O(5) quantum rotors on the triangular tube

Each site of the infinite triangular tube (three legs, joined by a triangle of rungs at every step) has a unit vector n with 5 components, whose squared angular momentum L² has levels l(l + 3). A site has 2 leg bonds and 2 rung bonds.
H = ½ Σ L_i² − 5 Σ_leg n_i·n_j − 10 Σ_rung n_i·n_j.
Bound the ground-state energy per site, e.

Bounds are rounded outwards (lower ones down, upper ones up). Gaps come from the printed bounds.

Write the coupling as −15n·γn, where the matrix γ has 1/6 on leg bonds and 1/3 on rung bonds. Then −1 ≤ γ ≤ 1, and dropping L² gives e ≥ −15. Next give each bond the share |γ_ij| of its ends' kinetic energy. Its ground state is rotation invariant, and there it is |γ_ij| times the pendulum L² − 30 cos θ, with cos θ = n_i·n_j, which is tridiagonal on the zonal harmonics C_l, since cos θ C_l = ((l + 3)C_(l+1) + l C_(l−1))/(2l + 3). Its off-diagonal entries are negative, so putting any positive numbers in place of the C_l bounds it by the least ratio of a row's value to its C_l. Successive ratios C_l/C_(l−1) = 0.567, 0.434, 0.338, 0.268, 0.219, 0.227, 1, 1, … give at least −17.01. The shares add up to ½ per site, so e ≥ −8.505.

Completing a square gives L_i² ≥ div F_i − F_i² for any tangent field F_i. For a matrix B = b(γ), let F_i be the part of (Bn)_i tangent to the sphere, and s = n_i·(Bn)_i. Then L_i² ≥ 4(B_ii − s) + s² − (Bn)_i², and s² − 4s ≥ −4. What is left of H is a quadratic form in unit vectors, which its extreme eigenvalue bounds, so
e ≥ 2 tr b − 2 − ½ max(b² + 30γ),
with the trace taken per site and the maximum over −1 ≤ γ ≤ 1. Closed walks, with steps u = 1/6 and v = 1/3, give tr γ² = 2u² + 2v² = 5/18, tr γ³ = 2v³ = 2/27, tr γ⁴ = 6u⁴ + 24u²v² + 6v⁴ = 11/72, tr γ⁵ = 40u²v³ + 10v⁵ = 20/243 and tr γ⁶ = 20u⁶ + 180u⁴v² + 180u²v⁴ + 22v⁶ = 419/3888, while tr γ = 0.
b = 4.49 − 3.34γ has tr b = 4.49 and b² + 30γ = 20.1601 + 0.0068γ + 11.1556γ² ≤ 31.323, so e ≥ −8.682.
b = 5.43 − 3.27γ − 1.57γ² has tr b ≈ 4.99389 and b² + 30γ = 29.4849 − 5.5122γ − 6.3573γ² + 10.2678γ³ + 2.4649γ⁴ ≤ 30.349, so e ≥ −7.187.
b = 5.49 − 2.87γ − 1.37γ² − 0.77γ³ has tr b ≈ 5.05241 and b² + 30γ = 30.1401 − 1.5126γ − 6.8057γ² − 0.5908γ³ + 6.2967γ⁴ + 2.1098γ⁵ + 0.5929γ⁶ ≤ 30.231, so e ≥ −7.011.
The spherical model's b = √(30 − 30γ) has tr b ≥ 5.1485 by Gauss quadrature, so e ≥ −6.703, which is the spin-wave energy less 2.

From above, independent rotors with |ψ|² = exp(κ cos θ) have ⟨cos θ⟩ = m(κ) = I_(5/2)(κ)/I_(3/2)(κ) and energy ½κm − 15m². At κ = 9.2, m = 0.7959 and e ≤ −5.840. The bound from a Jastrow state, |ψ|² = exp(−0.24 × potential energy), is only −2.357. If |ψ|² is the distribution of the directions of correlated Gaussian vectors, the bound is only −5.363.

The table collects the lower bounds, by the degree of b. Gaps to −5.840 are relative to the best trial state's |e|, 5.840.
method | e ≥ | gap | seconds
single bonds | −8.505 | 46% | –
degree 1 | −8.682 | 49% | 0.005
degree 2 | −7.187 | 23% | 0.008
degree 3 | −7.011 | 20% | 0.009
degree 5 | −6.820 | 17% | 0.01
degree 8 | −6.746 | 16% | 0.07
square root | −6.703 | 15% | 0.1
So −6.703 ≤ e ≤ −5.840. Second-order perturbation theory gives −(25 + 100)/20 ≈ −6.250, which isn't excluded. Spin waves give −15 + 2 × 5.149 ≈ −4.70, above a trial state.

With the coupling scaled, and the better lower bound's gap relative to the size of the upper bound:
factor | e ≥ (bonds) | e ≥ (square root) | e ≤ | state | gap
1/8 | −0.325 | −0.139 | −0.089 | Jastrow | 56%
1/4 | −1.107 | −0.593 | −0.381 | Gaussian | 56%
1/2 | −3.27 | −2.22 | −1.58 | Gaussian | 41%
2 | −20.31 | −17.44 | −16.28 | product | 7.1%
4 | −45.79 | −41.41 | −39.85 | product | 3.9%
16 | −210.41 | −200.82 | −197.93 | product | 1.5%